Four protons and five neutrons in the 0d5/2 shell with pairing and a quadrupole force: bounds on the lowest T = 1/2 level

Four protons and five neutrons occupy one j = 5/2 orbit, a finite basis of 12 states, as in the simplest model of ²⁵Mg on a ¹⁶O core. In MeV,
H = −1.5 n₀ − 0.66 n₁ − 0.1 n₂ + 0.41 n₃ + 0.5 n₄ − 0.36 n₅,
where n_J counts the pairs of angular momentum J = 0, …, 5 (isospin 1 for even J, 0 for odd). The pair energies are those of a quadrupole–quadrupole attraction, rounded, with a further 0.5 MeV of attraction for J = 0. Bound E, the lowest of the nine levels with isospin T = 1/2 and any total spin I.

After allowing for any numerical error, bounds are rounded outwards (lower ones down, upper ones up). Gaps and percentages come from the printed numbers.

⟨H⟩ depends only on the mean n_J ≥ 0, so minimizing it under any conditions that every state obeys bounds E from below. There are 9·8/2 = 36 pairs, so E ≥ 36·(−1.5) = −54. Written as a sum over pairs, T² fixes Y = n₀ + n₂ + n₄ at T(T + 1)/2 + 3·9·7/8 = 24. These sum rules give −43.92, at n₀ = 24 and n₁ = 12.

The square of the rank-k multipole operator (k = 1, …, 5) can't be negative. Recoupled into pairs, it is G_k = 9 + 2 Σ R_k(J) n_J ≥ 0, with R_k(J) = −6(−1)^J{5/2 5/2 J; 5/2 5/2 k} (a 6j symbol). The isovector one (k ≥ 1) is G′_k = 27 + 2 (Σ_(J even) − 3 Σ_(J odd)) R_k(J) n_J ≥ 0. The three holes form pairs too. In a channel of w = 2J + 1 (singlet) or 3(2J + 1) (triplet) states, reordering the operators counts h_J = n_J + w(1 − 2·9/12) ≥ 0 of them, so n₀ ≥ 3/2, n₁ ≥ 3/2, n₂ ≥ 15/2, n₃ ≥ 7/2, n₄ ≥ 27/2 and n₅ ≥ 11/2. The SO(5) quasi-spin Casimir gives n₀ = [(9 − v)(9 − v)/4 + t(t + 1) − 3/4]/6 at seniority v and reduced isospin t. State counting allows (v, t) = (1, 1/2) and (3, 1/2), with n₀ = 8/3 and 3/2, so n₀ ≤ 8/3.

Of these 17 inequalities the minimum violates nine. Each step imposes the violated one that raises the bound most. Only the closest runners-up are named, and bounds come from the unrounded minima.
1. Imposing n₀ ≤ 8/3 gives E ≥ −14.06, at n₀ = 8/3, n₁ = 12 and n₂ = 64/3. In its place, n₄ ≥ 27/2 would give −16.92, G′₅ (which was −72) would give −18.65 and G₁ (which was −60) would give −21.20.
2. G₄ = 9 + (42 n₀ − 6 n₁ − 21 n₂ + 19 n₃ − 7 n₄ + n₅)/21 is −73/7 there. Imposing G₄ ≥ 0 gives E ≥ −4.69, at n₀ = 8/3, n₁ = 81/25, n₂ = 64/3 and n₃ = 219/25. In its place, n₄ ≥ 27/2 would give −5.96, G₁ (which was −46) would give −7.75 and n₃ ≥ 7/2 would give −10.31.
3. Imposing n₄ ≥ 27/2 gives E ≥ −4.67, at n₀ = 8/3, n₁ = 54/5, n₂ = 47/6, n₃ = 6/5 and n₄ = 27/2. In its place, G₁ (which was −36) would give −4.68.
4. G′₂ = 27 + (70 n₀ − 138 n₁ + 7 n₂ + 87 n₃ − 35 n₄ − 75 n₅)/35 is −19.2 there. Imposing G′₂ ≥ 0 gives E ≥ −1.48, at n₀ = 8/3, n₁ = 586/75, n₂ = 47/6, n₃ = 314/75 and n₄ = 27/2. In its place, n₃ ≥ 7/2 would give −2.21.
5. G₃ = 9 − (210 n₀ + 66 n₁ − 87 n₂ − 79 n₃ + 95 n₄ − 25 n₅)/105 is −3.82 there. Imposing G₃ ≥ 0 gives E ≥ −1.48, at n₀ = 8/3, n₁ = 73/35, n₂ = 47/6, n₃ ≈ 1.96, n₄ = 27/2 and n₅ ≈ 7.96. In its place, G₁ (which was −19) would give −1.48.
6. Imposing n₃ ≥ 7/2 gives E ≥ −0.56, at n₀ = 8/3, n₁ = 3, n₂ = 47/6, n₃ = 7/2, n₄ = 27/2 and n₅ = 11/2. In its place, G′₁ (which was −4.1) would give −1.36.
7. G₁ = 9 − (70 n₀ + 62 n₁ + 46 n₂ + 22 n₃ − 10 n₄ − 50 n₅)/35 is −17/7 there. Imposing G₁ ≥ 0 gives E ≥ −0.34, at n₀ = 8/3, n₁ ≈ 2.24, n₂ = 47/6, n₃ = 7/2, n₄ = 27/2 and n₅ ≈ 6.26.
Now all 17 hold, and G₄, G′₂ and G₃ are no longer tight. The linear program's multipliers give a certificate, in which no term after the first is negative in this sector. Using Σ n_J = 36,
H = −1111/3360 + (187/140) (8/3 − n₀) + (9/20) h₄ + (337/350) h₃ + (3/32) G₁ + (181/350) (Y − 24) ≥ −1111/3360.
Leaving out one group at a time, the linear program falls to −2.34 without the hole pairs, to −0.70 without seniority and to −0.56 without the odd-rank G_k, and can spare the G′_k or the even-rank G_k.

Trial states in this sector bound E from above. The one of seniority 1, with n_J ≈ 2.67, 1.71, 7.62, 4.00, 13.71, 6.29, gives E ≤ 0.35. The best T = 1/2 vector in 12 determinants (10 ms), with n_J ≈ 2.55, 1.89, 7.91, 3.63, 13.54, 6.48, gives E ≤ 0.07. The best vector's excess of 0.41 MeV over −0.34 comes from the certificate's terms (multiplier times value in the unrounded state), led by (187/140)·0.120 for (8/3 − n₀) (39%), (337/350)·0.129 for h₃ (30%), (3/32)·1.00 for G₁ (23%) and (9/20)·0.0416 for h₄ (5%). The other 3% is rounding.

For O of the form a†a†a† (T1) or a†a†a (T2), the three-body terms of O†O + OO† ≥ 0 cancel, which leaves 25 matrix conditions on the n_J, of size ≤ 6. Step 7 violates one, namely T2 at rank 1/2 and isospin 1/2. With all 25, a minimum (uncertified) has n_J ≈ 2.67, 2.23, 7.83, 3.50, 13.50, 6.27.
conditions | E ≥ | gap | time
sum rules | −43.92 | 2018% | <1 ms
linear program | −0.34 | 19% | 2 ms
+ T1 | −0.34 | 19% | 20 ms
+ T2 | −0.33 | 18% | 50 ms
Gaps to the upper bound are shares of the 2.18 MeV of binding below 2.25, the mean energy of all T = 1/2 states. So −0.33 ≤ E ≤ 0.07 MeV, with the lower bound from the T2 row, whose own certificate isn't printed.

At fixed I, Σ J(J + 1) n_J is fixed too, and each spin gets its own two lower bounds and upper bound.
I | levels | linear program | + T1, T2 | E ≤
1/2 | 1 | 1.23 | 1.23 | 2.69
3/2 | 1 | 1.26 | 1.26 | 2.04
5/2 | 2 | −0.24 | −0.24 | 0.07
7/2 | 2 | 1.39 | 1.39 | 1.55
9/2 | 1 | 1.49 | 1.52 | 2.04
11/2 | 1 | 1.86 | 1.90 | 2.99
13/2 | 1 | 2.42 | 2.42 | 2.43
The lowest T = 1/2 level lies at or below 0.07. Run on all 7 possible spins, the linear program proves that it has I = 5/2, the least bound among the rest being 1.23 at I = 1/2. The least of all the spins' bounds, at I = 5/2, sharpens the result to E ≥ −0.24 MeV.